A lower bound worked in full for HSCHO with its O–C–S–H2 dihedral at 60°, (4e, 3o)

The model geometry is planar Cs, with these bond lengths in Å: C–O 1.20; C–S 1.78; C–H1 1.11; S–H2 1.35. Angles: O–C–S 126°, H1–C–S 110°, H2–S–C 94°. Dihedral: O–C–S–H2 0°. From there the two halves turn rigidly about C–S, until the dihedral O–C–S–H2 is 60°. H is the Coulomb Hamiltonian of 4 electrons in the 3 natural orbitals of a singlet CASSCF/cc-pVDZ solution, with 14 inner orbitals kept full.

Orbitals (main atomic weights):
1: nonbonding; O 2s 41%, O 2p 33%
2: π(C–O); O 2p 63%, C 2p 36%
3: π*(C–O); C 2p 59%, O 2p 37%

With E_pq = Σ_σ a†_pσ a_qσ, and leaving out the constant energy of the nuclei and inner orbitals, H = Σ h_pq E_pq + ½ Σ (pq|rs)(E_pq E_rs − δ_qr E_ps). The integrals below, rounded to whole millihartrees (mEh), define this finite model, whose lower bounds say nothing about the continuum. Those not related to them by permutation symmetry are zero.
h₁₁ = −2487, h₂₂ = −2118, h₃₃ = −1679, h₁₂ = −2, h₁₃ = 3, h₂₃ = −364
(11|11) = 621, (22|22) = 576, (33|33) = 577, (11|22) = 520, (11|33) = 520, (22|33) = 557
(12|12) = 48, (13|13) = 65, (23|23) = 179
(11|13) = −1, (11|23) = 141, (12|13) = 33, (12|22) = 1, (13|22) = −1, (13|33) = −2, (22|23) = 104, (23|33) = 67

Enclose its lowest singlet energy E by a trial state and a certificate short enough to check.

Energy bounds are rounded outwards (lower ones down, upper ones up), and floors on eigenvalues are rounded down. Gaps come from the printed energies.

The determinant Φ with occupations |220⟩ has E₀ = 2h₁₁ + 2h₂₂ + (11|11) + (22|22) + 4(11|22) − 2(12|12) = −6029. These orthogonal functions have its spin:
E₃₂²Φ/2, with coupling to Φ (23|23) = 179, lies −2h₂₂ + 2h₃₃ − (22|22) + (33|33) − 4(11|22) + 4(11|33) + 2(12|12) − 2(13|13) = 845 above it
E₃₁²Φ/2, with coupling to Φ (13|13) = 65, lies −2h₁₁ + 2h₃₃ − (11|11) + (33|33) − 4(11|22) + 4(22|33) + 2(12|12) − 2(23|23) = 1458 above it
On Φ and these, H − E₀ has the lower triangle [0; 179, 845; 65, 48, 1458]. The coefficients 1, −0.2, −0.04 give E ≤ −6029 − 39.8992/1.0416 ≤ −6067.30. Full CI, which is numerically exact, gives E ≤ −6067.319, so the correlation energy E₀ − E is 38.319 mEh.

On 4 electrons, H is a sum over pairs of K = (h + h′)/3 + v, where h and h′ act on the pair's two electrons and v is their repulsion. A singlet has on average 3 singlet and 3 triplet pairs. Each costs at least K's lowest eigenvalue for its spin (the D condition). The normalized pair 11 has 2×(−2487)/3 + 621 = −1037.0, and 12 has (−2487 − 2118)/3 + 520 ± 48. Here are K's blocks, as rounded lower triangles, each with a floor on its eigenvalues that was proved by exact elimination.
Singlet 11, 12, 13, 22, 23, 33: [−1037.0; −0.9, −967.0; 0, 52.7, −803.7; 48.0, 0.5, 0, −836.0; 46.7, 0, −0.7, −24.5, −529.7; 65.0, 0, −1.4, 179.0, −76.8, −542.3] ≥ −1055.5
Triplet 12, 13, 23: [−1063.0; −13.3, −933.7; 0, −0.7, −887.7] ≥ −1064.4
So E ≥ −3×1055.5 − 3×1064.4 = −6359.7, a gap of 763% of the correlation energy.

Holes give the Q condition. The full shell has the Fock elements F₁₁ = −2487 + 621 + 2×520 − 48 + 2×520 − 65 = 101, F₂₂ = −2118 + 576 + 2×520 − 48 + 2×557 − 179 = 385, F₃₃ = −1679 + 577 + 2×520 − 65 + 2×557 − 179 = 808, F₁₂ = −1, F₁₃ = −2 and F₂₃ = 56, and the energy tr(h + F) = −4990. Its 2 holes have −F for h and the same repulsion, and form one singlet pair.
Singlet 11, 12, 13, 22, 23, 33: [419.00; 1.41, 82.00; 1.41, 118.00, −324.00; 48.00, 2.83, 0, −194.00; 46.67, 1.00, 1.00, 67.88, −457.00; 65.00, 0, 0, 179.00, 15.56, −1039.00] ≥ −1077.32
So E ≥ −4990 − 1077.32 = −6067.32, which is exact but for rounding, since any state of one pair is allowed.